Local energies of the spin-3/2 Ising chain with single-ion anisotropy and a field along x

Each site n ∈ ℤ has a spin Sₙ of length 3/2 (ħ = 1), and

H = Σₙ [−SᶻₙSᶻₙ₊₁ − 0.25 (Sᶻₙ)² − 1.5 Sˣₙ].

Bound the ground-state energy per site, e, by Barta's inequality with Jastrow functions.

Bounds are rounded outwards (lower ones down, upper ones and ⟨H⟩ up). Gaps come from the printed bounds.

No off-diagonal element in the z basis is positive. The ground state is then nonnegative, so for any ψ > 0, e is an average of the local energy Hψ/ψ per site over configurations, and at least its minimum. For spins of length s and z component m, put ψ = φ Π √binomial(2s, s + m). A step from m to m ± 1 then contributes s ∓ m in place of a square root. Single and double arrows are m = ±½ and ±3/2.

For φ = 1 the local energy is −5.0625 on the repeated pattern ⇑, −2.5625 on ↑, −3.3125 on ⇑↑, −1.8125 on ⇑↓ and −187/48 on ⇑⇑↑, and a search of all patterns finds nothing lower than −5.0625.

For φ = Πₙ u^((Sᶻₙ)²), lowering Sᶻₙ multiplies φ by u^(−2Sᶻₙ + 1) (with the values before the move).

pattern | local energy | at u = 8/5
⇑ | −2.8125 − 2.25u⁻² | −3.6914
↑ | −1.8125 − 0.75u² | −3.7325
⇑↑ | −1.8125 − 1.125u⁻² − 0.375u² | −3.2120
⇑↓ | −0.3125 − 1.125u⁻² − 0.375u² | −1.7120
↑↑↓ | −71/48 − 0.75u² | −3.3992

Each piece of the local energy depends on at most two consecutive spins, so a configuration is a path through overlapping words, and the lowest is a cycle. The table shows a few, including the lowest from a search of them all, the pattern ↑, so e ≥ −3.7325.

For φ = Πₙ u^((Sᶻₙ)²) v^(2 SᶻₙSᶻₙ₊₁), lowering Sᶻₙ multiplies φ by u^(−2Sᶻₙ + 1) v^(−2Sᶻₙ₋₁ − 2Sᶻₙ₊₁).

pattern | local energy | at u = 5/4, v = 7/6
⇑ | −2.8125 − 2.25u⁻²v⁻⁶ | −3.3836
↑ | −0.3125 − 1.5v⁻² − 0.75u²v² | −3.0096
⇑↑ | −1.0625 − 1.125u⁻²v⁻² − 0.75v⁻⁶ − 0.375u²v⁶ | −3.3664
⇑↓ | 0.4375 − 1.125u⁻²v² − 0.75v⁶ − 0.375u²v⁻⁶ | −2.6661
⇑⇑↑ | −79/48 − 1.5u⁻²v⁻⁴ − 0.5v⁻⁶ − 0.25u²v⁶ | −3.3473

With words of three spins, the search finds no cycle below the pattern ⇑, so e ≥ −3.3836.

A matrix-product state of bond dimension 8 gives e ≤ −3.2983. Each row below optimizes one factor for every product of z components of its type and of even degree. The factors printed above were simplified, so a row of the same type can do better. A gap is the distance to −3.2983 as a fraction of that bound's depth below the infinite-temperature energy of −0.3125.

products | factors | e ≥ | gap | some lowest patterns | ⟨H⟩ in ψ | time
one site | 1 | −3.705 | 14% | ⇑, ↑ | −2.095 | 0.01 s
pairs, distance ≤ 1 | 2 | −3.377 | 2.6% | ⇑, ⇑↑, ↓⇓ | −2.998 | 0.01 s
pairs, distance ≤ 2 | 3 | −3.364 | 2.2% | ⇑, ⇑⇑↑, ⇑⇑↑↑ | −3.095 | 0.02 s
pairs, distance ≤ 3 | 4 | −3.358 | 2.0% | ⇑, ⇑⇑⇑↑, ⇑⇑⇑⇓⇓⇓ | not computed | 0.1 s
degree ≤ 4, distance ≤ 2 | 12 | −3.310 | 0.39% | ⇑, ⇑⇑↑, ↑⇓⇓ | −3.237 | 0.3 s
degree ≤ 4, distance ≤ 3 | 23 | −3.3070 | 0.29% | ⇑, ⇓, ⇑↑ | not computed | 2 s

So local energies and that state give −3.3070 ≤ e ≤ −3.2983. The lower bound comes from the optimized factors of the row “degree ≤ 4, distance ≤ 3”, by a separate certificate that is not printed. For comparison, locally translation-invariant density matrices on three spins give e ≥ −3.3012 (0.05 s), a gap of 0.0029, which is 3.0 times narrower than the 0.0087 of local energies. Altogether, with those density matrices, −3.3012 ≤ e ≤ −3.2983.